Three to six bosons with springs and a Coulomb force in two dimensions: energy bounds

N bosons move in the two-dimensional continuum at zero total momentum, with H = Σpᵢ²/2m + Σv(rᵢⱼ) and
v(r) = r² − 1/r.
Units are ħ = m = 1. Bound the ground-state energy E for N = 3 to 6.

Bounds are rounded outwards (lower ones down, upper ones up), with pair levels rounded down, and ⟨h⟩ and its terms up. Percentages come from the printed numbers, and those after ≤ are rounded up.

Pair bounds. E is at least the number of pairs times the lowest level of h = −a∇² + v. Dropping each pair's overall motion gives a = 1/(N − 1); the Hall–Post identity Σ(pᵢ − pⱼ)² = NΣpᵢ² − (Σpᵢ)² drops nothing and gives a = 2/N. From above, exp(−Σrᵢⱼ²/2Ns) gives each pair ⟨h⟩ = a/2s + 2 s − √(π/2)/√s. Percentages are gaps to the best upper bound, relative to the last trial state's ⟨T⟩, which is in the table of moments.

N = 3. With a = 0.5, E ≥ 3 × (−1.699) = −5.097 (37%); with a ≈ 0.6667, E ≥ 3 × (−1.035) = −3.105 (4.4%, 0.02 s). At s = 0.182, E ≤ 3 × (1.832 − 2.573) = −2.223; a function of Σrᵢⱼ² reaches −2.635.

N = 4. With a ≈ 0.3333, E ≥ 6 × (−2.85) = −17.10 (59%); with a = 0.5, E ≥ 6 × (−1.70) = −10.20 (8.3%, 0.01 s). At s = 0.123, E ≤ 6 × (2.033 − 3.327) = −7.764; a function of Σrᵢⱼ² reaches −8.514.

N = 5. With a = 0.25, E ≥ 10 × (−3.92) = −39.20 (75%); with a = 0.4, E ≥ 10 × (−2.30) = −23.00 (11%, 0.01 s). At s = 0.087, E ≤ 10 × (2.299 − 4.075) = −17.760; a function of Σrᵢⱼ² reaches −18.950.

N = 6. With a = 0.2, E ≥ 15 × (−4.95) = −74.25 (87%); with a ≈ 0.3333, E ≥ 15 × (−2.85) = −42.75 (13%, 0.01 s). At s = 0.064, E ≤ 15 × (2.605 − 4.826) = −33.315; a function of Σrᵢⱼ² reaches −35.063.

Upper bounds from sums of K Gaussians exp(−Σcᵢⱼrᵢⱼ²), symmetrized as needed:
system | K | E ≤ | gap to the best lower bound | time
N = 3 | 1 | −2.226 | 14% | 0.02 s
N = 3 | 4 | −2.821 | 4.6% | 0.1 s
N = 3 | 12 | −2.833 | 4.4% | 0.3 s
N = 3 | 32 | −2.833 | 4.4% | 2.0 s
N = 4 | 1 | −7.77 | 18% | <0.01 s
N = 4 | 4 | −9.05 | 8.4% | 0.3 s
N = 4 | 10 | −9.07 | 8.3% | 1.7 s
N = 4 | 24 | −9.07 | 8.3% | 8.3 s
N = 5 | 1 | −17.76 | 21% | 0.02 s
N = 5 | 2 | −19.89 | 12% | 0.5 s
N = 5 | 6 | −20.07 | 11% | 4.0 s
N = 5 | 14 | −20.09 | 11% | 27 s
N = 6 | 1 | −33.32 | 22% | 0.2 s
N = 6 | 2 | −36.75 | 14% | 6.8 s
N = 6 | 4 | −36.97 | 13% | 27 s
N = 6 | 7 | −37.01 | 13% | 101 s
Temple's inequality is not used, as it needs ⟨H²⟩, which for this potential and these states diverges.

Uncertified moments, in h's lowest level / in the last trial state:
N | ⟨T⟩ | rms r | R: probability of r < R
3 | 6.485 / 6.180 | 0.6129 / 0.6098 | 0.15: 0.098 / 0.086; 0.46: 0.504 / 0.489; 1.1: 0.940 / 0.946
4 | 14.87 / 13.64 | 0.5100 / 0.5036 | 0.12: 0.098 / 0.079; 0.37: 0.498 / 0.472; 0.96: 0.949 / 0.959
5 | 28.56 / 25.50 | 0.4341 / 0.4248 | 0.1: 0.099 / 0.075; 0.31: 0.498 / 0.466; 0.82: 0.948 / 0.962
6 | 49.07 / 43.00 | 0.3759 / 0.3647 | 0.085: 0.099 / 0.072; 0.27: 0.508 / 0.472; 0.72: 0.950 / 0.967
Dividing ⟨h⟩'s excess by h's even-parity gap bounds the chance that a pair is outside that level: (−0.9443 + 1.035)/4.370 ≤ 2.1% for N = 3, (−1.511 + 1.70)/4.25 ≤ 4.5% for N = 4, (−2.009 + 2.30)/4.30 ≤ 6.8% for N = 5 and (−2.467 + 2.85)/4.44 ≤ 8.7% for N = 6.

Results. For N = 3, −3.105 ≤ E ≤ −2.833. For N = 4, −10.20 ≤ E ≤ −9.07. For N = 5, −23.00 ≤ E ≤ −20.09. For N = 6, −42.75 ≤ E ≤ −37.01.